How much do the electrons of Fm³⁴⁺ repel?

The fermium ion Fm³⁴⁺ has 66 electrons and a fixed nucleus, with H = Σᵢ(−½∇ᵢ² − 100/rᵢ) + W (continuum, nonrelativistic, atomic units), where W sums 1/rᵢⱼ over 2145 pairs. Bound ⟨W⟩ and ⟨Σ1/rᵢ⟩ in an exact ground state, of energy E.

Bounds are rounded outwards (lower ones down, upper ones up). The gap and percentages come from the printed numbers.

The Hartree–Fock determinant [Kr] 4d¹⁰ 4f¹⁴ 5s² 5p⁴ ³P gives E ≤ −30756. So for any number t, a lower bound L on H + tW gives, in the ground state, t⟨W⟩ ≥ L − E ≥ L + 30756. Smearing the 66 electrons to Gaussians of width s lowers their repulsion, and their difference from a screening charge (charges q shaped like exp(−r²/a²)) has a positive Coulomb energy. Dropping that square gives Onsager's inequality W ≥ Σᵢu(rᵢ) − D, with u(r) = maxₛ[Σq erf(r/√(a² + s²))/r − 1/(√(2π)s)] and D = ΣΣqq′/√(π(a² + a′²)). That leaves independent electrons, whose lowest levels we add up. At t = 0, (q, a) = (2.5, 0.017), (9.5, 0.056), (22.2, 0.15), (31.3, 0.33) gives D ≤ 9076.41 (the unrounded sum of self-energies near 147, 643, 1311, 1184 and cross terms near 458, 415, 267, 1486, 1002, 2163). At a few radii, with one term for each Gaussian and the smeared electron's self-energy last, adding the terms as rounded:

r | best s | u(r) | screened charge 100 − ru
0.01 | 0.011 | 129 + 186 + 166 + 107 − 36 = 552 | 94.5
0.02 | 0.013 | 102 + 179 + 165 + 107 − 31 = 522 | 89.6
0.05 | 0.022 | 49.5 + 144.4 + 159.4 + 106.0 − 18.1 = 441.2 | 77.9
0.1 | 0.035 | 25.0 + 91.9 + 142.4 + 103.3 − 11.4 = 351.2 | 64.9
0.2 | 0.059 | 12.5 + 47.5 + 102.2 + 94.1 − 6.8 = 249.5 | 50.1
0.5 | 0.15 | 5.00 + 19.00 + 44.36 + 59.40 − 2.66 = 125.10 | 37.5
1 | 0.39 | 2.50 + 9.50 + 22.18 + 31.12 − 1.02 = 64.28 | 35.7

Lower bounds on the filled levels of −½∇² − 100/r + u are 1s² −4463.88, 2s² −827.15, 2p⁶ −805.95, 3s² −245.73, 3p⁶ −234.78, 3d¹⁰ −213.84, 4s² −93.50, 4p⁶ −88.16, 4d¹⁰ −78.03, 4f¹⁴ −63.86, 5s² −46.77, 5p⁴ −44.32, so E ≥ −22117.42 − 9076.41 ≥ −31194. That gap, 438 or 1.4% of the upper bound's size, gets divided by t, so t can't be small, while a large t distorts the atom.

The ground state's kinetic energy is |E| (virial theorem), so rescaling it gives the sharper 2|E| − t⟨W⟩ ≤ 2√(|E||L|). As |E| − √(|E||L|) grows with |E| here, 30756 may stand for |E|. The table shows both versions.

t | L | ⟨W⟩, plain | ⟨W⟩, rescaled
−1 | −41200 | ≤ 10444 | ≤ 9683
−0.95 | −40632 | ≤ 10396 | ≤ 9674
−0.7 | −37892 | ≤ 10195 | ≤ 9663
−0.5 | −35830 | ≤ 10148 | ≤ 9761
−0.3 | −33884 | ≤ 10427 | ≤ 10175
−0.2 | −32957 | ≤ 11005 | ≤ 10815
−0.1 | −32060 | ≤ 13040 | ≤ 12905
0.1 | −30361 | ≥ 3950 | ≥ 3962
0.2 | −29561 | ≥ 5975 | ≥ 6034
0.3 | −28796 | ≥ 6533 | ≥ 6640
0.5 | −27380 | ≥ 6752 | ≥ 6948
0.7 | −26179 | ≥ 6538 | ≥ 6801
1 | −24766 | ≥ 5990 | ≥ 6314

At t = −0.7, with u and D multiplied by 0.3, (q, a) = (2.3, 0.016), (9.9, 0.052), (27.4, 0.14), (25.9, 0.25) gives 0.3D ≤ 3394.84 (the unrounded sum of self-energies near 39.6, 226, 642, 321 and cross terms near 142, 151, 80.5, 615, 340, 838) and, per electron, the lower bounds 1s² −4815.84, 2s² −1103.54, 2p⁶ −1096.17, 3s² −448.05, 3p⁶ −443.80, 3d¹⁰ −435.79, 4s² −236.39, 4p⁶ −233.95, 4d¹⁰ −229.38, 4f¹⁴ −223.16, 5s² −145.89, 5p⁴ −144.52, so H + tW ≥ −34496.96 − 3394.84 ≥ −37892. Hence ⟨W⟩ ≤ 2(30756 − √(30756 × 37892))/(−0.7) ≤ 9663.

At t = 0.5, with u and D multiplied by 1.5, (q, a) = (4, 0.022), (15.8, 0.085), (27.7, 0.27), (18, 0.69) gives 1.5D ≤ 10709.78 (the unrounded sum of self-energies near 435, 1758, 1701, 281 and cross terms near 1218, 692, 177, 2617, 692, 1139) and, per electron, the lower bounds 1s² −4286.62, 2s² −695.41, 2p⁶ −666.17, 3s² −155.63, 3p⁶ −141.78, 3d¹⁰ −115.32, 4s² −30.31, 4p⁶ −24.67, 4d¹⁰ −14.37, 5s² −4.13, 5p⁶ −2.66, 4f¹² −1.43, so H + tW ≥ −16669.94 − 10709.78 ≥ −27380. Hence ⟨W⟩ ≥ 2(30756 − √(30756 × 27380))/0.5 ≥ 6948.

So 6948 ≤ ⟨W⟩ ≤ 9663, around the determinant's 8805. The width is 31% of that value and 6.2 times the energy gap, and rescaling removed 20% of the plain interval. The virial theorem also gives 100⟨Σ1/rᵢ⟩ = ⟨W⟩ + 2|E|, so ⟨Σ1/rᵢ⟩ is between (6948 + 61512)/100 ≥ 684 and (9663 + 62388)/100 ≤ 721. The determinant has 2 × 99.4 + 2 × 23.7 + 6 × 23.7 + 2 × 9.4 + 6 × 9.4 + 10 × 9.3 + 2 × 4.4 + 6 × 4.3 + 10 × 4.2 + 14 × 4.0 + 2 × 2.3 + 4 × 2.2 ≈ 703, subshell by subshell. The ratio of repulsion to nuclear attraction, ⟨W⟩/(⟨W⟩ + 2|E|), lies between 0.100 and 0.136.